A stack of four layers of electrons and holes

Fermions with the Coulomb interaction fill parallel planes, each with density 1/(πr_s²) and a neutralizing background in that plane, with no tunnelling. In Hartree units, we bound the ground-state energy per particle, ε, for d = 0.4, 1.5 and 3.

Layer | Height z | Charge | r_s | Flavours | Principal masses
1 | 0 | −1 | 1 | 6 | 1, 4
2 | d | 1 | 1.5 | 6 | 1, 9
3 | 2d | 1 | 0.6 | 2 | 2
4 | 3d | 1 | 0.8 | 2 | 0.5

Bounds on ε are rounded outwards (lower ones down, upper ones up). Gaps and the trial's gain come from the printed numbers.

A layer with ν flavours has kinetic energy at least t = 1/(ν m r_s²), and its Fermi sea has the exchange energy −8/(3π√ν r_s), with m the masses' geometric mean and exchange reduced by the ellipse. From above, each layer is independently a sea, a polarized sea or a crystal (a polarized determinant of Gaussians on a triangular lattice). Let x be its share of the particles.

Layer | Share x | t | Exchange | Best state | Kinetic | Potential
1 | 144/833 | 0.0833 | −0.336 | polarized | 0.5000 | −0.8240
2 | 64/833 | 0.0247 | −0.215 | polarized | 0.1481 | −0.5259
3 | 400/833 | 0.6944 | −1.00 | sea | 0.6944 | −1.0004
4 | 225/833 | 1.5625 | −0.750 | sea | 1.5625 | −0.7503
So Σxt = 0.7718 and ε ≤ −0.012.

From below (Onsager, Lieb–Narnhofer), smear each charge of layer i, and its background, over a ball of radius Rᵢ, and let zᵢⱼ be the layers' distances. By Newton's theorem that can only lower repulsion, and leaves attraction alone if Rᵢ + Rⱼ ≤ zᵢⱼ. The smeared energy is positive, once the self-energies 3x/(5R) are added. A sheet's potential is −2πn|z|, so unsmearing the backgrounds costs xᵢ⟨|zᵢⱼ + h − h′| − zᵢⱼ⟩/r_s,j² for each ordered pair of layers, h and h′ being heights in their balls. Within a layer that's 18xR/(35r_s²). For hollow shells 3/5 and 18/35 become 1/2 and 2/3.

d = 0.4 | 1 | 2 | 3 | 4
R | 0.239 | 0.161 | 0.555 | 0.605
R/r_s | 0.24 | 0.11 | 0.93 | 0.76
self-energy | 0.4340 | 0.2863 | 0.5191 | 0.2679
own background | 0.0212 | 0.0028 | 0.3807 | 0.1313
Opposite charges about touch for 1–2 (0.239 + 0.161 ≤ 0.4) and 1–3 (0.239 + 0.555 ≤ 0.8). The overlap 3–4 (0.555 + 0.605 > 0.4) costs 0.0764 and 2–3 (0.161 + 0.555 > 0.4) costs 0.0038. So ε ≥ 0.7718 − 1.5073 − 0.5360 − 0.0802, which certifies −1.352.

d = 1.5 | 1 | 2 | 3 | 4
R | 0.8 | 0.7 | 0.65 | 0.86
R/r_s | 0.80 | 0.47 | 1.1 | 1.1
self-energy | 0.1297 | 0.0659 | 0.4433 | 0.1884
own background | 0.0711 | 0.0123 | 0.4459 | 0.1867
Opposite charges about touch for 1–2 (0.8 + 0.7 ≤ 1.5). The overlap 3–4 costs less than 0.0001. So ε ≥ 0.7718 − 0.8273 − 0.7160 − 0.0001, which certifies −0.772.

d = 3 | 1 | 2 | 3 | 4
R | 1.08 | 1.62 | 0.65 | 0.86
R/r_s | 1.1 | 1.1 | 1.1 | 1.1
self-energy | 0.0960 | 0.0285 | 0.4433 | 0.1884
own background | 0.0960 | 0.0284 | 0.4459 | 0.1867
No two layers' balls overlap. So ε ≥ 0.7718 − 0.7562 − 0.7570, which certifies −0.742.

ε ≥ | d = 0.4 | d = 1.5 | d = 3
equal shells | −1.990 (R = 0.2) | −0.846 (R = 0.62) | −0.846 (R = 0.62)
unequal shells | −1.301 | −0.813 | −0.801
unequal balls | −1.352 | −0.772 | −0.742
best gap/0.784, the trial's gain over Σxt | 164% | 97% | 93%